The dipole moment μ_z of trans-HPOH⁺ from density matrices under an energy cap

HPOH⁺ is a chain H–P–O–H′ with dihedral angle τ (0° is cis), with z pointing from P to O and H in the yz plane on the +y side. It has P–H = 1.44 Å, P–O = 1.58 Å, O–H′ = 0.98 Å, ∠HPO = 95°, ∠H′OP = 119° and τ = 180°. Ĥ is the Coulomb Hamiltonian of 8 electrons (16 more are frozen) in 8 orbitals: 8a′² 9a′² 2a″² 10a′² of Hartree–Fock (RHF) in cc-pVDZ, and the 4 virtual combinations closest to the STO-3G space. Its rounded integrals define a finite-basis problem, not the continuum one. Energies are in mEh, with totals counted from E(RHF) = −416.453 Eh. The Fock levels are 8a′ −938 (56% on O), 9a′ −892 (50% on O), 2a″ −833 (86% on O), 10a′ −696 (65% on P), 3a″ −194 (86% on P), 11a′ 83 (65% on P), 12a′ 155 (40% on P) and 13a′ 313 (47% on H′). Percentages are uncertified weights of orbitals on atoms and, below, of vectors in excitations i → a of the RHF determinant (only the largest are listed).

ψ is the lowest of 924 ¹A′ states (in Cs), and A is the dipole moment μ_z, Σqz over all charges q, about the centre of nuclear charge (in D). Operators are projected on these states. Enclose ⟨A⟩ in ψ by semidefinite programs over the 616 elements of the one- and two-electron density matrices, given the electron number N, the spin S and an upper bound U on the energy. Bounds are rounded outwards. Widths are taken from the printed bounds; other table entries, intermediate steps and diagnostics use unrounded values.

The one-electron matrix of A has the rounded eigenvalues −7.02, −4.96, −4.61, −1.81, 2.55, 2.64, 3.04, 4.76, and the frozen electrons add 7.19. Filling the unrounded ones from either end with 4 pairs gives A₋ = −29.7 ≤ A ≤ A₊ = 33.2. Shell by shell, RHF gives 7.187 (frozen electrons) − 2×1.731 (8a′) − 2×1.115 (9a′) − 2×3.866 (2a″) + 2×2.515 (10a′) ≈ −1.21. Every state has ⟨O†O⟩ ≥ 0 for O ~ aa (D), a†a† (Q) and a†a (G), and ⟨O†O + OO†⟩ ≥ 0 for aaa (T1). For O ~ a†a that keep its spin and spatial symmetry, the eigenstate ψ also obeys 16 Brillouin equations ⟨[Ĥ, O]⟩ = 0 (B) and, being the lowest, stability, ⟨[O†, [Ĥ, O]]⟩ ≥ 0 (St). So ⟨A⟩ lies between the extremes of A over all density matrices that pass these tests and have ⟨Ĥ⟩ ≤ U; no gap is needed. With U = −53.86, from full CI, verified dual solutions give these intervals, whose widths are in units of 0.462, the distance from RHF's −1.207 to the uncertified true −0.745:
conditions | largest block | seconds | energy ≥ | ⟨A⟩ | width
D and occupations ≤ 2 | 24 | 0.98 | −2893 | [−19.0, 17.0] | 78
DQ | 24 | 1.1 | −773 | [−8.5, 9.7] | 39
DQG | 40 | 3.3 | −65 | [−2.1, 0.7] | 6.1
DQG + B | 40 | 3.1 | −65 | [−1.2, −0.1] | 2.4
DQG + T1 | 94 | 13 | −56.9 | [−1.5, 0.0] | 3.2
DQG + T1 + B | 94 | 12 | −56.9 | [−1.03, −0.43] | 1.3

B removes 61% of the DQG width. It cannot raise the energy bound, since the relaxed set is closed under orbital rotations. T1 takes the distance from that bound to U from 11.14 to 3.04, for which a square-root law predicts a width of 2.8×√(3.04/11.14) ≈ 1.5; it is 1.5. Keeping occupations between 0 and 2, DQG + B gives [−1.4, 0.1] without D, [−1.3, 0.3] without Q and [−6.3, 9.0] without G.

On states of this N and S, with the squares O†O sorted by O's spin, the DQG certificates read, with rounded multipliers, A + 2.1 ⪰ 0.0623(U − Ĥ) + squares, whose mean in ψ includes 67% from singlet G, 18% from triplet G and 6.4% from singlet D; and 0.7 − A ⪰ 0.0655(U − Ĥ) + squares, whose mean in ψ includes 63% from singlet G, 16% from triplet G and 8.6% from singlet D. DQG's extreme one-electron density matrices (uncertified) differ most in:
element | of A | at the minimum | in ψ | at the maximum
2a″–3a″ | 2.19 | −0.004 | 0.106 | 0.227
10a′–11a′ | 1.5 | −0.060 | −0.004 | 0.054
8a′–12a′ | 1.34 | −0.070 | −0.021 | 0.022
9a′–11a′ | 1.81 | −0.048 | −0.004 | 0.025
The minimum has |⟨[Ĥ, O]⟩| = 130 for the rotation of 2a″ into 3a″, and a violated doublet T1 condition, led by a(10a′) a(10a′) a(13a′). The maximum has |⟨[Ĥ, O]⟩| = 160 for the rotation of 2a″ into 3a″, and a violated doublet T1 condition, led by a(10a′) a(10a′) a(11a′).

Looser caps give these intervals, beside the extremes over genuine states under the same cap:
cap U | all ¹A′ states (uncertified) | DQG | DQG + B | DQG + B + St
none | – | [−29.7, 33.2] | [−27.6, 32.4] | [−12.2, 13.6]
0 (RHF) | [−3.7, 2.4] | [−4.0, 2.7] | [−2.0, 1.1] | [−2.0, 1.1]
−50.7 (CISD) | [−1.5, 0.003] | [−2.3, 0.9] | [−1.3, 0.0] | [−1.3, 0.0]
−53.86 (full CI) | [−0.791, −0.700] | [−2.1, 0.7] | [−1.2, −0.1] | [−1.2, −0.1]

Under the RHF cap, DQG + B gives a narrower interval than perfect knowledge of which density matrices belong to states would. With no cap, B and St leave 41% of DQG's interval, and B alone 95%. The RHF value, −1.207, is first excluded by DQG + B, and DQG + T1 + B proves that correlation in this space raises ⟨A⟩ by 0.17 to 0.78 D. ⟨A⟩ is negative, as DQG + B is the first to prove.